Building Bazley's bound for ¹Σ⁺, ³Σ⁺ and ³Π in FB¹²⁺ at R = 0.5 bohr

Two electrons move in the continuum around fixed nuclei: F and B are a distance R apart, where R = 0.5. In atomic units Ĥ = h₁ + h₂ + 1/r₁₂, with h = −∇²/2 − 9/r_F − 5/r_B. Energies omit the nuclear repulsion, 45/0.5 = 90. The point group is C∞v, of whose rotations about the z axis only multiples of 45° are used to sort the states. In each of the sectors ¹Σ⁺ (totally symmetric), ³Σ⁺ and ³Π (transforming like x), the levels are E₀ ≤ E₁ ≤ …, with each multiplet counted once. Which configurations carry the lower bound on E₀?

Bounds are rounded outwards (lower ones down, upper ones up). Gaps and percentages come from the printed numbers.

The states of h below −7.7 are counted by the eigenvalues above 1 of its Birman–Schwinger kernel. Expanding that in 1300 Sturmians, with a bound on the rest, shows that eigenvalue number 15 is at most 0.962, so there are only 14: 6×σ + 3×π + δ. Gaussian orbitals |i⟩ approximate those, and 4×σ + 2×π + δ more, marked °, allow for correlation. Bounds on their residuals prove h ≥ Σ eᵢ|i⟩⟨i| − 7.7(1 − P), where P projects on all 24. These are the main ones used below, with their radius about the centre of charge, their mean inverse distance from each kind of centre (which shows where they sit) and their e:

orbital | √⟨r²⟩ | ⟨1/r_F⟩ | ⟨1/r_B⟩ | e
1σ | 0.254 | 8.89 | 2.10 | −50.709
2σ | 0.401 | 2.54 | 5.40 | −29.077
1π | 0.519 | 2.48 | 1.90 | −18.610
3σ | 0.694 | 2.44 | 1.31 | −16.188
4σ | 0.64 | 2.15 | 2.34 | −13.148
5σ | 0.94 | 1.32 | 1.78 | −11.526
2π | 0.79 | 1.57 | 1.66 | −11.200
3π | 1.1 | 1.23 | 1.05 | −9.070
6σ | 1.4 | 1.19 | 0.80 | −8.115
7σ° | 0.59 | 3.16 | 5.18 | −5.652
4π° | 0.65 | 2.65 | 2.74 | −3.612
8σ° | 0.66 | 3.06 | 3.81 | −3.024
5π° | 0.73 | 3.60 | 1.83 | −1.688
9σ° | 0.56 | 4.03 | 3.15 | 0.629
10σ° | 0.61 | 7.97 | 2.01 | 1.161

Without repulsion a configuration has its bare energy, the sum of its e. A state with an electron outside P is only known to lie above −50.709 − 7.7 = −58.409, a ceiling on every bound from these orbitals. Bazley's projection restores part of the repulsion: by Cauchy–Schwarz, 1/r₁₂ is at least the operator that is (Q r₁₂ Q)⁻¹ on a set Q of configurations and 0 elsewhere, so that replacement lowers every level. A bound is set either by an eigenvalue of the matrix inside Q or by something left outside. Q starts from the lowest configuration. Each later step adds the lowest one outside if that holds the bound down, and otherwise the one that gains most at that step. The first few give a certificate: with their bare energies D on a diagonal and a rounded matrix M ≥ Q r₁₂ Q, completing squares in D + M⁻¹ − x leaves as many negative ones as there are eigenvalues below x. That is done with the exact M⁻¹ and shown rounded, without terms under 0.0005, and rounding M and x can leave it a little below the table's row for the same configurations. The conclusions use each table's last row, and not these short certificates.

¹Σ⁺ has 10·11/2 (σ⊗σ) + 5·6/2 (π⊗π) + 2·3/2 (δ⊗δ) = 73 configurations. From above, 128 correlated Gaussians give −96.0306, which leaves 5.3874 to recover from bare (1σ)².

added to Q | its bare energy | bound set by | E₀ ≥ | recovered
(1σ)² | −50.709 − 50.709 = −101.418 | Q's matrix | −97.382 | 74.9%
1σ 3σ | −50.709 − 16.188 = −66.897 | Q's matrix | −97.286 | 76.7%
1σ 10σ° | −50.709 + 1.161 = −49.548 | Q's matrix | −97.181 | 78.6%
1σ 2σ | −50.709 − 29.077 = −79.786 | Q's matrix | −97.086 | 80.4%
1σ 6σ | −50.709 − 8.115 = −58.824 | Q's matrix | −97.009 | 81.8%
1σ 9σ° | −50.709 + 0.629 = −50.080 | Q's matrix | −96.966 | 82.6%
1σ 5σ | −50.709 − 11.526 = −62.235 | Q's matrix | −96.939 | 83.1%
all 73 |  | Q's matrix | −96.567 | 90.0%

For the first three, with x = −97.205:

rows of M | rows of M⁻¹, to four decimals | diagonal of D + M⁻¹ − x
0.249  −0.060  −0.045 | 4.2271  0.4961  0.5062 | 0.0141
−0.060  0.601  −0.088 | 0.4961  1.7699  0.3854 | 32.0779
−0.045  −0.088  0.462 | 0.5062  0.3854  2.2872 | 49.9442

The quadratic form is about 49.944(v₃ + 0.010v₁ + 0.008v₂)² + 32.075(v₂ + 0.015v₁)² + 0.0014v₁². Outside Q nothing is below 1σ 2σ at −79.786, so E₀ ≥ −97.205, against the table's −97.181.

³Σ⁺ has 10·9/2 (σ⊗σ) + 5·4/2 (π⊗π) + 2·1/2 (δ⊗δ) = 56 configurations. From above, 256 correlated Gaussians give −77.6922, which leaves 2.0938 to recover from bare 1σ 2σ.

added to Q | its bare energy | bound set by | E₀ ≥ | recovered
1σ 2σ | −50.709 − 29.077 = −79.786 | Q's matrix | −77.928 | 88.7%
1σ 4σ | −50.709 − 13.148 = −63.857 | Q's matrix | −77.903 | 89.9%
1σ 8σ° | −50.709 − 3.024 = −53.733 | Q's matrix | −77.882 | 90.9%
1σ 5σ | −50.709 − 11.526 = −62.235 | Q's matrix | −77.846 | 92.7%
1σ 7σ° | −50.709 − 5.652 = −56.361 | Q's matrix | −77.829 | 93.5%
2σ 3σ | −29.077 − 16.188 = −45.265 | Q's matrix | −77.815 | 94.1%
2σ 9σ° | −29.077 + 0.629 = −28.448 | Q's matrix | −77.803 | 94.7%
all 56 |  | Q's matrix | −77.730 | 98.2%

For the first three, with x = −77.887:

rows of M | rows of M⁻¹, to four decimals | diagonal of D + M⁻¹ − x
0.539  −0.071  −0.065 | 1.9037  0.1972  0.1859 | 0.0047
−0.071  0.661  0.026 | 0.1972  1.5357  −0.0425 | 15.5657
−0.065  0.026  0.638 | 0.1859  −0.0425  1.5881 | 25.7421

The quadratic form is about 25.742(v₃ + 0.007v₁ − 0.002v₂)² + 15.566(v₂ + 0.013v₁)² + 0.0008v₁². Outside Q nothing is below 1σ 3σ at −66.897, so E₀ ≥ −77.887, against the table's −77.882.

³Π has 10·5 (σ⊗π) + 5·2 (π⊗δ) = 60 configurations. From above, 256 correlated Gaussians give −67.1504, which leaves 2.1686 to recover from bare 1σ 1π.

added to Q | its bare energy | bound set by | E₀ ≥ | recovered
1σ 1π | −50.709 − 18.610 = −69.319 | Q's matrix | −67.459 | 85.8%
1σ 3π | −50.709 − 9.070 = −59.779 | Q's matrix | −67.406 | 88.2%
1σ 5π° | −50.709 − 1.688 = −52.397 | Q's matrix | −67.333 | 91.6%
1σ 2π | −50.709 − 11.200 = −61.909 | Q's matrix | −67.311 | 92.6%
1π 3σ | −18.610 − 16.188 = −34.798 | Q's matrix | −67.296 | 93.3%
1σ 4π° | −50.709 − 3.612 = −54.321 | Q's matrix | −67.288 | 93.7%
3σ 5π° | −16.188 − 1.688 = −17.876 | Q's matrix | −67.282 | 93.9%
all 60 |  | Q's matrix | −67.196 | 97.9%

For the first three, with x = −67.34:

rows of M | rows of M⁻¹, to four decimals | diagonal of D + M⁻¹ − x
0.539  −0.134  −0.078 | 2.0035  0.3534  0.4170 | 0.0245
−0.134  1.083  −0.274 | 0.3534  1.1047  0.5441 | 8.6657
−0.078  −0.274  0.607 | 0.4170  0.5441  1.9466 | 16.8896

The quadratic form is about 16.890(v₃ + 0.025v₁ + 0.032v₂)² + 8.648(v₂ + 0.039v₁)² + 0.0008v₁². Outside Q nothing is below 1σ 2π at −61.909, so E₀ ≥ −67.34, against the table's −67.333.

Taking out of the full Q every configuration with an orbital of one symmetry lowers the bounds by:

orbitals | ¹Σ⁺ | ³Σ⁺ | ³Π
σ | 4.851 (to bare (1σ)²) | 2.056 (to bare 1σ 2σ) | 2.123 (to bare 1σ 1π)
π | 0.111 | 0.013 | 2.123 (to bare 1σ 1π)
δ | 0.002 | under 0.001 | 0.022

The full bounds took 10 s. In the vector that attains each (uncertified), the slack comes from the projected repulsion and from replacing h by e. Those two parts reach from the unrounded bound up to that vector's own true energy, and so need not add up to the gap to the Gaussians' upper bound. That gap is also given relative to the ionization energy (the ion's ground energy, from a separate trial function, less this level's upper bound: −50.702 + 96.030 = 45.328 for ¹Σ⁺, −50.702 + 77.692 = 26.990 for ³Σ⁺, −50.702 + 67.150 = 16.448 for ³Π).

sector | leading weights | true − projected repulsion | ⟨h₁ + h₂⟩ − bare | gap
¹Σ⁺ | (1σ)² 0.997, 1σ 2σ 0.0012, 1σ 3σ 0.00052 | 5.2932 − 4.7614 = 0.5318 | 0.0277 | 0.5364 (1.2%)
³Σ⁺ | 1σ 2σ 0.999, 1σ 4σ 0.00030, 1σ 5σ 0.00019 | 2.0590 − 2.0370 = 0.0220 | 0.0183 | 0.0378 (0.14%)
³Π | 1σ 1π 0.995, 1σ 3π 0.0019, 1σ 2π 0.0013 | 2.1111 − 2.0755 = 0.0356 | 0.0193 | 0.0456 (0.28%)